Power iteration with two-sided bounds for the spin-1 XXZ model on a triangular prism

The bonds ⟨ij⟩ are 1–2, 1–3, 1–4, 2–3, 2–5, 3–6, 4–5, 4–6, 5–6. H = Σ J [Δ SᵢᶻSⱼᶻ − SᵢˣSⱼˣ − SᵢʸSⱼʸ], in the sector whose total Sᶻ is N below its maximum. Enclose the lowest eigenvalue E₀ for
  (a) N = 2; J = 2; Δ = 2
  (b) N = 2; J = 2; Δ = 1/2
  (c) N = 2; J = 2; Δ = 4
  (d) N = 2; J = 2; Δ = 1

Bounds are rounded outwards (lower ones down, upper ones up). Percentages come from the rounded numbers as printed.

(a) Label each site by its number m of steps down from Sᶻ = 1, and write each coefficient as ψ times the root of the product of the binomial coefficients C(2, m). No off-diagonal element is positive, so by Perron–Frobenius some ground state is nonnegative and has every symmetry. Up to the site permutations (1 5 3 4 2 6) and (1 2)(4 5), the amplitudes (with their weights) are ψ₁ on 200000 (6), ψ₂ on 110000 (24), ψ₃ on 100100 (12), ψ₄ on 100010 (24). The weight w counts the configurations that share an amplitude, times that product. H is symmetric for the squared norm Σ wψ², and ⟨H⟩ = Σ wψ(Hψ)/Σ wψ². On the amplitudes, H acts as
  (Hψ)₁ = 12ψ₁ − 8ψ₂ − 4ψ₃
  (Hψ)₂ = −2ψ₁ + 12ψ₂ − 4ψ₄
  (Hψ)₃ = −2ψ₁ + 16ψ₃ − 8ψ₄
  (Hψ)₄ = −4ψ₂ − 4ψ₃ + 8ψ₄

For any positive ψ, E₀ lies between the least and the greatest ratio Hψ/ψ (Collatz–Wielandt), taken entry by entry. A well-chosen constant minus H amplifies the ground state. Apply 18 − H repeatedly, removing common factors. Each row gives valid bounds, rounded outwards, with the first entry that sets each, and the best are kept:
ψ | Hψ | least ratio | greatest ratio
(1, 1, 1, 1) | (0, 6, 6, 0) | 0.0000 (ψ₁) | 6.0000 (ψ₂)
(3, 2, 2, 3) | (12, 6, 2, 8) | 1.0000 (ψ₃) | 4.0000 (ψ₁)
(21, 15, 17, 23) | (64, 46, 46, 56) | 2.4347 (ψ₄) | 3.0667 (ψ₂)
(157, 112, 130, 179) | (468, 314, 334, 464) | 2.5692 (ψ₃) | 2.9809 (ψ₁)
The last ψ has ⟨H⟩ = (440856 + 844032 + 521040 + 1993344)/(147894 + 301056 + 202800 + 768984) ≤ 2.6742.

Hence 2.5692 ≤ E₀ ≤ 2.6742, a gap of 1.1% of the trial energy's depth below the best unsymmetrized configuration (at 12). Numerically (uncertified) E₀ ≈ 2.6717, so the lower bound has 98% of the slack.

(b) Now
  (Hψ)₁ = 3ψ₁ − 8ψ₂ − 4ψ₃
  (Hψ)₂ = −2ψ₁ − 4ψ₄
  (Hψ)₃ = −2ψ₁ + 4ψ₃ − 8ψ₄
  (Hψ)₄ = −4ψ₂ − 4ψ₃ − ψ₄

Apply 8 − H repeatedly:
ψ | Hψ | least ratio | greatest ratio
(1, 1, 1, 1) | (−9, −6, −6, −9) | −9.0000 (ψ₁) | −6.0000 (ψ₂)
(17, 14, 14, 17) | (−117, −102, −114, −129) | −8.1429 (ψ₃) | −6.8823 (ψ₁)
(253, 214, 226, 265) | (−1857, −1566, −1722, −2025) | −7.6416 (ψ₄) | −7.3177 (ψ₂)
The last ψ has ⟨H⟩ = −28410966/3781470 ≤ −7.5132.

Hence −7.6416 ≤ E₀ ≤ −7.5132, a gap of 1.2% of the trial energy's depth below the best unsymmetrized configuration (at 3). Numerically E₀ ≈ −7.5163, so the lower bound has 98% of the slack.

(c) Now
  (Hψ)₁ = 24ψ₁ − 8ψ₂ − 4ψ₃
  (Hψ)₂ = −2ψ₁ + 28ψ₂ − 4ψ₄
  (Hψ)₃ = −2ψ₁ + 32ψ₃ − 8ψ₄
  (Hψ)₄ = −4ψ₂ − 4ψ₃ + 20ψ₄

Apply 33 − H repeatedly:
ψ | Hψ | least ratio | greatest ratio
(1, 1, 1, 1) | (12, 22, 22, 12) | 12.0000 (ψ₁) | 22.0000 (ψ₂)
(21, 11, 11, 21) | (372, 182, 142, 332) | 12.9090 (ψ₃) | 17.7143 (ψ₁)
(321, 181, 221, 361) | (5372, 2982, 3542, 5612) | 15.5457 (ψ₄) | 16.7353 (ψ₁)
The last ψ has ⟨H⟩ = 81316032/5118306 ≤ 15.8873.

Hence 15.5457 ≤ E₀ ≤ 15.8873, a gap of 4.2% of the trial energy's depth below the best unsymmetrized configuration (at 24). Numerically E₀ ≈ 15.8576, so the lower bound has 91% of the slack.

(d) Now
  (Hψ)₁ = 6ψ₁ − 8ψ₂ − 4ψ₃
  (Hψ)₂ = −2ψ₁ + 4ψ₂ − 4ψ₄
  (Hψ)₃ = −2ψ₁ + 8ψ₃ − 8ψ₄
  (Hψ)₄ = −4ψ₂ − 4ψ₃ + 2ψ₄

Apply 11 − H repeatedly:
ψ | Hψ | least ratio | greatest ratio
(1, 1, 1, 1) | (−6, −2, −2, −6) | −6.0000 (ψ₁) | −2.0000 (ψ₂)
(17, 13, 13, 17) | (−54, −50, −66, −70) | −5.0770 (ψ₃) | −3.1764 (ψ₁)
(241, 193, 209, 257) | (−934, −738, −866, −1094) | −4.2569 (ψ₄) | −3.8238 (ψ₂)
The last ψ has ⟨H⟩ = −13688700/3351810 ≤ −4.0839.

Hence −4.2569 ≤ E₀ ≤ −4.0839, a gap of 1.7% of the trial energy's depth below the best unsymmetrized configuration (at 6). Numerically E₀ ≈ −4.0886, so the lower bound has 97% of the slack.